Young-diagram inequalities for the SU(3) ladder with unequal legs

For each n ∈ ℤ, the sites aₙ and bₙ have three states (colours), P swaps two sites, and

H = Σₙ [2 P(aₙ, aₙ₊₁) + P(bₙ, bₙ₊₁) − 2 P(aₙ, bₙ)].

Bound the ground-state energy per cell, e, in exact rationals.

Bounds and percentage ranges are rounded outwards (lower ends down, upper ends up), but values after ≈ are rounded to the nearest. The gap and percentages come from the printed bounds.

Averaged over n, let x = ⟨P(aₙ, aₙ₊₁)⟩, y = ⟨P(bₙ, bₙ₊₁)⟩ and z = ⟨P(aₙ, bₙ)⟩, so that e = 2x + y − 2z. A block here is two groups of sites, with one coupling inside each and one between them. The sum P(A) of all swaps in a group equals Σ(column − row) over the boxes of its Young diagram, which has at most three rows and is written by row lengths. The swaps across are P(A; B) = P(A ∪ B) − P(A) − P(B), and α⊗β → γ gives the diagrams of A, B and A ∪ B. A block's lowest level is a linear inequality on the means, and a linear program combines these.

Single bonds give x ≥ −1, y ≥ −1 and z ≤ 1, so e ≥ −2 − 1 − 2 = −5. Such blocks of three, four, five or six gain nothing in x, y and z alone.

Bring in the uncoupled p = ⟨P(aₙ, aₙ₊₂)⟩, which must cancel in the end:
- P(a₁, a₄; a₂, a₃) is least for [11]⊗[2] → [211], at −2 + 1 − 1 = −2, tied with [2]⊗[11] → [211] and [2]⊗[2] → [22], so x + p ≥ −1.
- 2P(a₁, a₃; a₂) − P(a₁, a₃) is least for [11]⊗[1] → [111], at 2(−3 + 1) − (−1) = −3, tied with [2]⊗[1] → [21], so 4x − p ≥ −3.
Then e = (2/5)(x + p) + (2/5)(4x − p) + y − 2z ≥ −2/5 − 6/5 − 1 − 2 = −23/5 = −4.6. An optimal point is x = −4/5, y = −1, z = 1, p = −1/5.

Bring in the uncoupled q = ⟨P(bₙ, bₙ₊₂)⟩, which must cancel in the end:
- P(b₁, b₄; b₂, b₃) is least for [11]⊗[2] → [211], at −2 + 1 − 1 = −2, tied with [2]⊗[11] → [211] and [2]⊗[2] → [22], so y + q ≥ −1.
- 2P(b₁, b₃; b₂) − P(b₁, b₃) is least for [11]⊗[1] → [111], at 2(−3 + 1) − (−1) = −3, tied with [2]⊗[1] → [21], so 4y − q ≥ −3.
Then e = (2/5)(x + p) + (2/5)(4x − p) + (1/5)(y + q) + (1/5)(4y − q) − 2z ≥ −2/5 − 6/5 − 1/5 − 3/5 − 2 = −22/5 = −4.4. An optimal point is x = −4/5, y = −4/5, z = 1, p = −1/5, q = −1/5.

All two-group blocks of up to six among seven consecutive sites (ordered a₁, b₁, a₂, …), with 10 unknowns, stay at −22/5. The uncoupled p and q were picked with hindsight, by trying subsets of the means in this program's certificate.

From above, take products of antisymmetrized blocks. A swap is −1 inside one, and between blocks its mean is the chance of equal colours. Periods of 1, 2, 3 and 4 cells were searched.
- Single sites, repeated every two cells: give colour 1 to a₁, b₁ and colour 2 to a₂, b₂. Then x = 0, y = 0 and z = 1, so e ≤ −2.
- Pairs, repeated every three cells: antisymmetrize a₂a₃ in colours {1, 2} and b₂b₃ in colours {1, 2}; give colour 3 to a₁, b₁. Then x = (2×0 − 1)/3 = −1/3, y = (2×0 − 1)/3 = −1/3 and z = (1 + 2×1/2)/3 = 2/3, so e ≤ −7/3 ≈ −2.3333.
- Up to three sites: nothing lower was found.

Numerically, weighted clusters of 9 sites certify e ≥ −3.652 (1 s), and a matrix-product state of bond dimension 32 certifies e ≤ −3.466 (2 s). The gap between the rational bounds −22/5 and −7/3 is 2.07, about 54% of the best upper bound's depth below the infinite-temperature energy of 1/3. By the numerical bounds, the rational lower bound's own error is 36 to 46% of that gap.

The matrix-product state has x = −0.583, y = −0.557, z = 0.872, p = 0.112 and q = 0.101 (uncertified). Its excess over −22/5 is the sum of each inequality's slack times its multiplier:

inequality | slack | multiplier | product
x + p ≥ −1 | 0.529 | 2/5 | 0.212
4x − p ≥ −3 | 0.556 | 2/5 | 0.222
y + q ≥ −1 | 0.544 | 1/5 | 0.109
4y − q ≥ −3 | 0.671 | 1/5 | 0.134
z ≤ 1 | 0.128 | 2 | 0.256

These products, from the rounded means, add up to 0.933.